Bound states of a waveguide link with two leads

· · · · A B ·
· · C D E · ·
↑ · · · F G H
I J K L M · ↓
· N · O · · ·

The lettered columns are 5, 4, 5, 4, 5, 5 and 3 wide, and the rows, from the top, 3, 5, 5, 4 and 3 high. Each arrow continues its row or column to infinity. With hard walls, bound the eigenvalues λₙ of −∇² below the continuum.

Bounds are rounded outwards (lower ones down, upper ones up). Gaps and binding energies come from the printed numbers.

The leads are 3 and 5 wide, so the continuum's edge is π²/25 = 0.3947842. Hersch's method gives each shared border its own number p, and adds p∫ψ² over that border to the energy on one side and −p∫ψ² on the other, which changes nothing in total. Each piece then separates into intervals with these Robin coefficients at their ends (∞ at walls), and λ₁ is at least the lowest piece's level. The table gives each interval's two coefficients and its ground state, with rounded constants and coordinates measured within the piece, and adds up the exact levels, each rounded down.

piece | x ends: ground state | y ends: ground state | level ≥
A | (∞, 0.92): sin(0.525x) | (−0.36, ∞): sinh(0.165(3−y)) | 0.275 − 0.028 = 0.247
B | (−0.92, ∞): sinh(0.920(5−x)) | (∞, ∞): sin(πy/3) | −0.847 + 1.096 = 0.249
C | (∞, −0.4): sinh(0.383x) | (∞, ∞): sin(πy/5) | −0.147 + 0.394 = 0.247
D | (0.4, −0.39): sinh(0.390x + 2.2) | (∞, ∞): sin(πy/5) | −0.152 + 0.394 = 0.242
E | (0.39, ∞): sin(0.456(5−x)) | (−0.03, 0.36): sin(0.187(5−y) + 0.48) | 0.207 + 0.034 = 0.241
F | (∞, 0.39): sin(0.456x) | (0.19, 0.03): cos(0.189y − 0.79) | 0.207 + 0.035 = 0.242
G | (−0.39, 0.36): cosh(0.391(5−x) + 1.6) | (∞, ∞): sin(πy/5) | −0.153 + 0.394 = 0.241
H | (−0.36, ∞): sinh(0.165(3−x)) | (0.92, ∞): sin(0.525(5−y)) | −0.028 + 0.275 = 0.247
I | (∞, −0.28): sinh(0.228x) | (∞, 0.39): sin(0.547y) | −0.053 + 0.299 = 0.246
J | (0.28, −0.33): cosh(0.334x + 1.2) | (0.64, ∞): sin(0.598(4−y)) | −0.112 + 0.357 = 0.245
K | (0.33, −0.61): cosh(0.611x + 0.60) | (∞, ∞): sin(πy/4) | −0.374 + 0.616 = 0.242
L | (0.61, −0.35): sinh(0.337x + 0.62) | (0.64, ∞): sin(0.598(4−y)) | −0.114 + 0.357 = 0.243
M | (0.35, ∞): sin(0.447(5−x)) | (∞, −0.19): sin(0.207y) | 0.199 + 0.042 = 0.241
N | (∞, ∞): sin(πx/4) | (∞, −0.64): sinh(0.607y) | 0.616 − 0.369 = 0.247
O | (∞, ∞): sin(πx/4) | (∞, −0.64): sinh(0.607y) | 0.616 − 0.369 = 0.247

The lead at I, with p = −0.39, has π²/25 − 0.39² ≥ 0.242 and the lead at H, with p = −0.92, has π²/9 − 0.92² ≥ 0.250. So λ₁ ≥ 0.241.

Cutting off a lead 1.5 widths down with a Robin wall of coefficient κ leaves a tail that costs at least its threshold minus κ². So λₙ is at least the smaller of that and the cut region's n-th level, which finite elements bound by Lehmann–Goerisch. The same functions, with tails that decay at the rate κ, give upper bounds. Binding is the edge minus the upper bound.

n | widest lead's κ | lower | upper | binding/edge | gap/binding
1 | 0.3242 | 0.289601 | 0.289611 | 26.6% | 0.0095%
2 | 0.1595 | 0.369307 | 0.369334 | 6.45% | 0.11%

Neumann cuts 0.5 widths down the leads (Robin ones in narrower leads) leave level 3 at or above 0.4007, so exactly two levels lie below the edge. The maps give the trial probabilities in percent (uncertified), with the sign of ψ, or ± where both signs matter.

n = 1, with under 1% in the leads:
 ·  ·  ·  ·  2 <1  ·
 ·  ·  1  7 35  ·  ·
 ·  ·  ·  · 41  8 <1
<1 <1 <1  1  5  ·  ·
 · <1  · <1  ·  ·  ·

n = 2, with under 1% in the leads:
  ·   ·   ·   ·  +5  <1   ·
  ·   ·  +2 +15 +31   ·   ·
  ·   ·   ·   · −23 −10  −1
 <1  <1  <1  −2 −11   ·   ·
  ·  <1   ·  <1   ·   ·   ·